Three proposed lower bounds for three attracting masses, 1, 1 and 3

In the 3D continuum (ħ = 1), three particles with masses 1, 1 and 3 have
H = p₁²/2 + p₂²/2 + p₃²/6 − 1/r₁₂ − 5/r₁₃ − 3/r₂₃.
E is the bottom of the spectrum at zero total momentum, with no exchange symmetry imposed.
Test these claims.
(a) Pair 13 has at least −75/8, and particle 2, with reduced mass 0.8, is bound best when the pair is one point, so E ≥ −75/8 − 0.8·4²/2.
(b) Replace each −g/r by its tangent in r², −3g/(2d) + gr²/(2d³), with g/d³ = 3mᵢmⱼ. All six modes then have frequency √15, so E ≥ 3√15 − 1.5·(3^(1/3) + 225^(1/3) + 81^(1/3)).
(c) E is concave in the inverse masses and couplings, so they may be replaced by their means, 7/9 and 3. Hall and Post's bound then gives E ≥ −(9/8)·3²/(7/9).

Final and intermediate bounds are rounded outwards (lower ones down, upper ones up) unless marked otherwise, with their coefficients rounded in the safe direction. Gaps come from the printed bounds.

1. A trial state. Any state's mean energy bounds E from above. Put r₁₂ = x + y, r₁₃ = x + z, r₂₃ = y + z, with volume r₁₂r₁₃r₂₃ dx dy dz. For the weight exp(−αx − βy − γz), let Π = αβγ. In units of 1/Π³, the overlap (the integral of 1) is 2(α + β + γ)(αβ + αγ + βγ) − 4Π, and the integral of 1/r₁₂ is 2α²β² + (α + β + γ)Π. By parts, ψ = e^(−F) has ⟨p²⟩ = ⟨∇²F⟩/2. Take ψ = exp(−r₁₂/2 − 5r₁₃/2 − 3r₂₃/2).
ψ² has (α, β, γ) = (6, 4, 8), Π = 192 and overlap 2·18·104 − 4·192 = 2976. 1/r₁₂ gives 2·24² + 3456 = 4608, 1/r₁₃ gives 2·48² + 3456 = 8064 and 1/r₂₃ gives 2·32² + 3456 = 5504.
Then p₁² gives (1/2)·4608 + (5/2)·8064 = 22464, p₂² gives (1/2)·4608 + (3/2)·5504 = 10560 and p₃² gives (5/2)·8064 + (3/2)·5504 = 28416. The kinetic energy is (1/2)·22464 + (1/2)·10560 + (1/6)·28416 = 21248 and the net attraction is 4608 + 5·8064 + 3·5504 = 61440.
Multiplying the exponents by λ gives ⟨H⟩ ≤ 7.1398λ² − 20.645λ. At λ ≈ 1.446, E ≤ −20.645²/(4·7.1398) ≤ −14.92.

2. A bound that holds. Each of these momenta is conjugate to its pair's separation, and is squared using p₁ + p₂ + p₃ = 0:
k₁₂ = p₁/3 − 2p₂/3, k₁₂² = p₁²/3 + 2p₂²/3 − 2p₃²/9
k₁₃ = 0.8p₁ − p₃/5, k₁₃² = 0.8p₁² − 0.16p₂² + p₃²/5
k₂₃ = 5p₂/6 − p₃/6, k₂₃² = −5p₁²/36 + 5p₂²/6 + p₃²/6
The kinetic energy is at least 0.221k₁₂² + 0.627k₁₃² + 0.542k₂₃², term by term:
p₁²: (1/3)·0.221 + 0.8·0.627 − (5/36)·0.542 ≤ 1/2
p₂²: (2/3)·0.221 − 0.16·0.627 + (5/6)·0.542 ≤ 1/2
p₃²: −(2/9)·0.221 + 0.2·0.627 + (1/6)·0.542 ≤ 1/6
As ak² − g/r ≥ −g²/(4a), E ≥ −(1/0.221 + 25/0.627 + 9/0.542)/4 ≥ −15.26.

3. The claims.
(a) comes to −15.78 (rounded down), and is sound. In Jacobi coordinates the kinetic energy has no cross term, and at fixed r₁₃ the outer part can be shared as 1 : 3 between two atoms.
(b) comes to −6.16 (rounded down), and is false: the trial state lies at least 8.76 below it. −1/r is concave in r², so its tangents lie above it, and the number is an upper bound.
(c) comes to −13.02 (rounded down), and is false: the trial state lies at least 1.9 below it. Concavity runs the other way: the symmetric system is the mean of the six relabellings of this one, so its energy is at least E.

Result: −15.26 ≤ E ≤ −14.92. Relative to the trial state's total binding, 14.92, the gaps are 2.3% (shared kinetic energy) and 5.8% (claim (a)).